Cutting a complete bipartite graph of 2 and 5 sites into fragments: lower bounds in the Hubbard model

The seven sites have one orbital each, and the 10 bonds are 2–3, 1–3, 1–4, 1–5, 1–6, 1–7, 2–4, 2–5, 2–6 and 2–7. The Hamiltonian is H = −t Σ hᵢⱼ + U Σ nᵢ↑nᵢ↓, where hᵢⱼ = Σσ (c†ᵢσ cⱼσ + h.c.) hops along a bond. Here t = 1 and U = 3, so energies are in units of t.

We bound E₀, the lowest energy of this finite lattice model with seven electrons, using interacting pieces of at most six sites.

Bounds are rounded outwards (lower ones down, upper ones up), unless marked “about”. Gaps and percentages come from the printed numbers.

From above, the best determinant found, with Sᶻ = 3/2, gives −4.196 and a Lanczos vector of spin 3/2 over 1225 determinants gives E₀ ≤ −4.329, with a hopping energy of −5.90. For a lower bound, put xᵢ = nᵢ − 1 and qᵢ = xᵢ²/2. Since Σxᵢ = 0, the on-site terms equal 3Σqᵢ. If H is cut into pieces, E₀ is at least the sum of their lowest eigenvalues, each taken over all electron numbers N and spins S (Anderson's bound).

Start with the bonds. Each term is shared equally among those of the 10 pieces that contain it. Like pieces share a row.

piece | how many | N, S | energy ≥
−h₁₃ + 0.6q₁ + 1.5q₃ | 10 | 2, 0 | −1.5428

So E₀ ≥ −10×1.5428 = −15.4280.

The next table tunes the shares, then adds a free-electron piece that spans the whole graph (its minimum is −Σ|one-electron levels|), and then lets overlapping pieces trade terms Sᵢ·Sⱼ, xᵢxⱼ and longer hops that cancel in the sum.

pieces | how many | sites in each | equal | tuned | free piece | trades | gap/hopping energy | seconds
bonds | 10 | 2 | −15.428 | −15.428 | −6.056 | −6.056 | 29% | 0.08
stars (a site and its neighbours) | 7 | 3–6 | −8.605 | −6.403 | −5.337 | −5.294 | 16% | 4.0
connected triples | 25 | 3 | −10.456 | −9.835 | −5.695 | −5.695 | 23% | 0.3
squares | 10 | 4 | −6.960 | −6.960 | −5.525 | −5.525 | 20% | 0.2
connected sets of four | 30 | 4 | −7.917 | −6.960 | −5.475 | −5.419 | 18% | 0.6
fused squares (joined in pairs where they share two or more sites) | 5 | 6 | −4.860 | −4.860 | −4.827 | −4.827 | 8.4% | 1.4

For the fused squares, the three steps remove 0%, 6% and 0% of the equal shares' gap. Without the free piece, the tuned bonds, stars, connected triples, squares and connected sets of four do worse than simply dropping U, which gives about −6.32.

Here is a whole certificate on the fused squares, with the shares from the column “free piece” rounded. Copies are images under the symmetries of H. A piece's slack is its mean in the symmetry-averaged trial state less its bound.

piece | copies | N, S | energy ≥ | slack
−0.2(h₁₃ + h₁₄ + h₁₅ + h₁₆ + h₂₃ + h₂₄ + h₂₅ + h₂₆) + 0.6(q₁ + q₂) + 0.75(q₃ + q₄ + q₅ + q₆) | 5 | 6, 1 | −0.713 | 0.083
−0.2(h₁₃ + h₁₄ + h₁₅ + h₁₆ + h₁₇ + h₂₃ + h₂₄ + h₂₅ + h₂₆ + h₂₇) | 1 | free | −1.265 | 0.085

So E₀ ≥ −5×0.713 − 1.265 = −4.830. The slacks of all copies add up to 0.500, which is this certificate's gap up to rounding, and 83% of that lies in the piece on {1, 2, 3, 4, 5, 6} and its images. The best entry in the table of all the cuts gives −4.827 ≤ E₀ ≤ −4.329.